Local energies for a lattice exciton on a graph of seven sites and twelve bonds

The bonds ⟨ij⟩ are 1–2, 1–3, 1–4, 2–5, 2–6, 3–4, 3–6, 3–7, 4–5, 4–7, 5–7, 6–7. An electron hops with amplitude −t and a hole with −t′. They have energy U on the same site and V on bonded sites. Enclose the lowest eigenvalue E₀ for
  (a) t = 3 on 1–2, 2–5, 2–6, 3–4, 3–7, 4–7 and 1 elsewhere; t′ = 4 on 1–2, 2–5, 2–6, 3–4, 3–7, 4–7 and 3 elsewhere; U = −12; V = −1
  (b) t = 1; t′ = 2 on 1–2, 2–5, 2–6 and 3 elsewhere; U = −6; V = −1

Bounds are rounded outwards (lower ones down, upper ones up). Percentages come from the rounded numbers as printed.

(a) Let ψ depend on the particles' sites, in the order named. No off-diagonal element is positive, so by Perron–Frobenius some ground state is nonnegative and has every symmetry. Up to the site permutations (1 5 6)(3 4 7) and (1 5)(3 7), the amplitudes (with their weights) are ψ₁ on [1,1] (3), ψ₂ on [1,2] (3), ψ₃ on [1,3] (6), ψ₄ on [1,5] (6), ψ₅ on [1,7] (3), ψ₆ on [2,1] (3), ψ₇ on [2,2] (1), ψ₈ on [2,3] (3), ψ₉ on [3,1] (6), ψ₁₀ on [3,2] (3), ψ₁₁ on [3,3] (3), ψ₁₂ on [3,4] (6), ψ₁₃ on [3,5] (3). The weight w counts the configurations that share an amplitude. H is symmetric for the squared norm Σ wψ², and ⟨H⟩ = Σ wψ(Hψ)/Σ wψ². On the amplitudes, H acts as
  (Hψ)₁ = −12ψ₁ − 4ψ₂ − 6ψ₃ − 3ψ₆ − 2ψ₉
  (Hψ)₂ = −4ψ₁ − ψ₂ − 8ψ₄ − 3ψ₇ − 2ψ₁₀
  (Hψ)₃ = −3ψ₁ − 5ψ₃ − 3ψ₄ − 4ψ₅ − 3ψ₈ − ψ₁₁ − ψ₁₂
  (Hψ)₄ = −4ψ₂ − 3ψ₃ − 3ψ₅ − 3ψ₆ − ψ₉ − ψ₁₃
  (Hψ)₅ = −8ψ₃ − 6ψ₄ − 3ψ₈ − 2ψ₁₂
  (Hψ)₆ = −3ψ₁ − 6ψ₄ − ψ₆ − 4ψ₇ − 6ψ₈
  (Hψ)₇ = −9ψ₂ − 12ψ₆ − 12ψ₇
  (Hψ)₈ = −6ψ₃ − 3ψ₅ − 6ψ₆ − 8ψ₈
  (Hψ)₉ = −ψ₁ − ψ₄ − 4ψ₉ − 4ψ₁₀ − 3ψ₁₁ − 3ψ₁₂ − 3ψ₁₃
  (Hψ)₁₀ = −2ψ₂ − 8ψ₉ − 6ψ₁₀ − 4ψ₁₃
  (Hψ)₁₁ = −2ψ₃ − 6ψ₉ − 12ψ₁₁ − 14ψ₁₂
  (Hψ)₁₂ = −ψ₃ − ψ₅ − 3ψ₉ − 7ψ₁₁ − 8ψ₁₂ − 3ψ₁₃
  (Hψ)₁₃ = −2ψ₄ − 6ψ₉ − 4ψ₁₀ − 6ψ₁₂
The row sums are −27, −18, −20, −15, −19, −20, −33, −23, −19, −20, −34, −23, −18, so E₀ ≥ −34 (Gershgorin).

For any positive ψ, the lowest level is a weighted average of the entry-by-entry ratios Hψ/ψ, as the overlap of ψ with that nonnegative ground state shows. So the least ratio is a lower bound (Barta), while ⟨H⟩ is an upper bound. ψ = (4, 3, 3, 2, 3, 3, 5, 3, 3, 3, 6, 4, 3) gives Hψ = (−93, −56, −64, −45, −53, −65, −123, −69, −69, −60, −152, −98, −58), with ratios of about −23.25, −18.67, −21.33, −22.5, −17.67, −21.67, −24.6, −23, −23, −20, −25.33, −24.5, −19.33. The least gives E₀ ≥ −76/3 ≥ −25.3334, and ⟨H⟩ = (−1116 − 504 − 1152 − 540 − 477 − 585 − 615 − 621 − 1242 − 540 − 2736 − 2352 − 522)/(48 + 27 + 54 + 24 + 27 + 27 + 25 + 27 + 54 + 27 + 108 + 96 + 27) ≤ −22.7705.

ψ = (7, 4, 5, 3, 4, 5, 9, 5, 7, 5, 18, 11, 6) gives Hψ = (−159, −93, −115, −71, −95, −110, −204, −112, −163, −118, −422, −262, −134), with ratios of about −22.71, −23.25, −23, −23.67, −23.75, −22, −22.67, −22.4, −23.29, −23.6, −23.44, −23.82, −22.33. The least gives E₀ ≥ −262/11 ≥ −23.8182, and ⟨H⟩ = (−3339 − 1116 − 3450 − 1278 − 1140 − 1650 − 1836 − 1680 − 6846 − 1770 − 22788 − 17292 − 2412)/(147 + 48 + 150 + 54 + 48 + 75 + 81 + 75 + 294 + 75 + 972 + 726 + 108) ≤ −23.3427.

Hence −23.8182 ≤ E₀ ≤ −23.3427, a gap of 4.2% of the trial energy's depth below the best unsymmetrized configuration (at −12). Numerically (uncertified) E₀ ≈ −23.3796, so the lower bound has 92% of the slack.

(b) Now
  (Hψ)₁ = −6ψ₁ − 2ψ₂ − 6ψ₃ − ψ₆ − 2ψ₉
  (Hψ)₂ = −2ψ₁ − ψ₂ − 4ψ₄ − ψ₇ − 2ψ₁₀
  (Hψ)₃ = −3ψ₁ − 4ψ₃ − 3ψ₄ − 3ψ₅ − ψ₈ − ψ₁₁ − ψ₁₂
  (Hψ)₄ = −2ψ₂ − 3ψ₃ − 3ψ₅ − ψ₆ − ψ₉ − ψ₁₃
  (Hψ)₅ = −6ψ₃ − 6ψ₄ − ψ₈ − 2ψ₁₂
  (Hψ)₆ = −ψ₁ − 2ψ₄ − ψ₆ − 2ψ₇ − 6ψ₈
  (Hψ)₇ = −3ψ₂ − 6ψ₆ − 6ψ₇
  (Hψ)₈ = −2ψ₃ − ψ₅ − 6ψ₆ − 6ψ₈
  (Hψ)₉ = −ψ₁ − ψ₄ − 2ψ₉ − 2ψ₁₀ − 3ψ₁₁ − 3ψ₁₂ − ψ₁₃
  (Hψ)₁₀ = −2ψ₂ − 4ψ₉ − 2ψ₁₀ − 2ψ₁₃
  (Hψ)₁₁ = −2ψ₃ − 6ψ₉ − 6ψ₁₁ − 8ψ₁₂
  (Hψ)₁₂ = −ψ₃ − ψ₅ − 3ψ₉ − 4ψ₁₁ − 5ψ₁₂ − 3ψ₁₃
  (Hψ)₁₃ = −2ψ₄ − 2ψ₉ − 2ψ₁₀ − 6ψ₁₂
The row sums are −17, −10, −16, −11, −15, −12, −15, −15, −13, −10, −22, −17, −12, so E₀ ≥ −22.

ψ = (3, 2, 3, 2, 3, 2, 2, 2, 3, 2, 6, 4, 3) gives Hψ = (−48, −22, −48, −30, −40, −25, −30, −33, −48, −26, −92, −68, −38), with ratios of about −16, −11, −16, −15, −13.33, −12.5, −15, −16.5, −16, −13, −15.33, −17, −12.67. The least gives E₀ ≥ −17, and ⟨H⟩ = (−432 − 132 − 864 − 360 − 360 − 150 − 60 − 198 − 864 − 156 − 1656 − 1632 − 342)/(27 + 12 + 54 + 24 + 27 + 12 + 4 + 12 + 54 + 12 + 108 + 96 + 27) = −7206/469 ≤ −15.3646.

ψ = (7, 3, 7, 4, 6, 4, 4, 5, 7, 4, 14, 10, 6) gives Hψ = (−108, −45, −108, −62, −91, −57, −57, −74, −111, −54, −220, −158, −90), with ratios of about −15.43, −15, −15.43, −15.5, −15.17, −14.25, −14.25, −14.8, −15.86, −13.5, −15.71, −15.8, −15. The least gives E₀ ≥ −111/7 ≥ −15.8572, and ⟨H⟩ = (−2268 − 405 − 4536 − 1488 − 1638 − 684 − 228 − 1110 − 4662 − 648 − 9240 − 9480 − 1620)/(147 + 27 + 294 + 96 + 108 + 48 + 16 + 75 + 294 + 48 + 588 + 600 + 108) ≤ −15.5193.

Hence −15.8572 ≤ E₀ ≤ −15.5193, a gap of 3.5% of the trial energy's depth below the best unsymmetrized configuration (at −6). Numerically E₀ ≈ −15.5517, so the lower bound has 90% of the slack.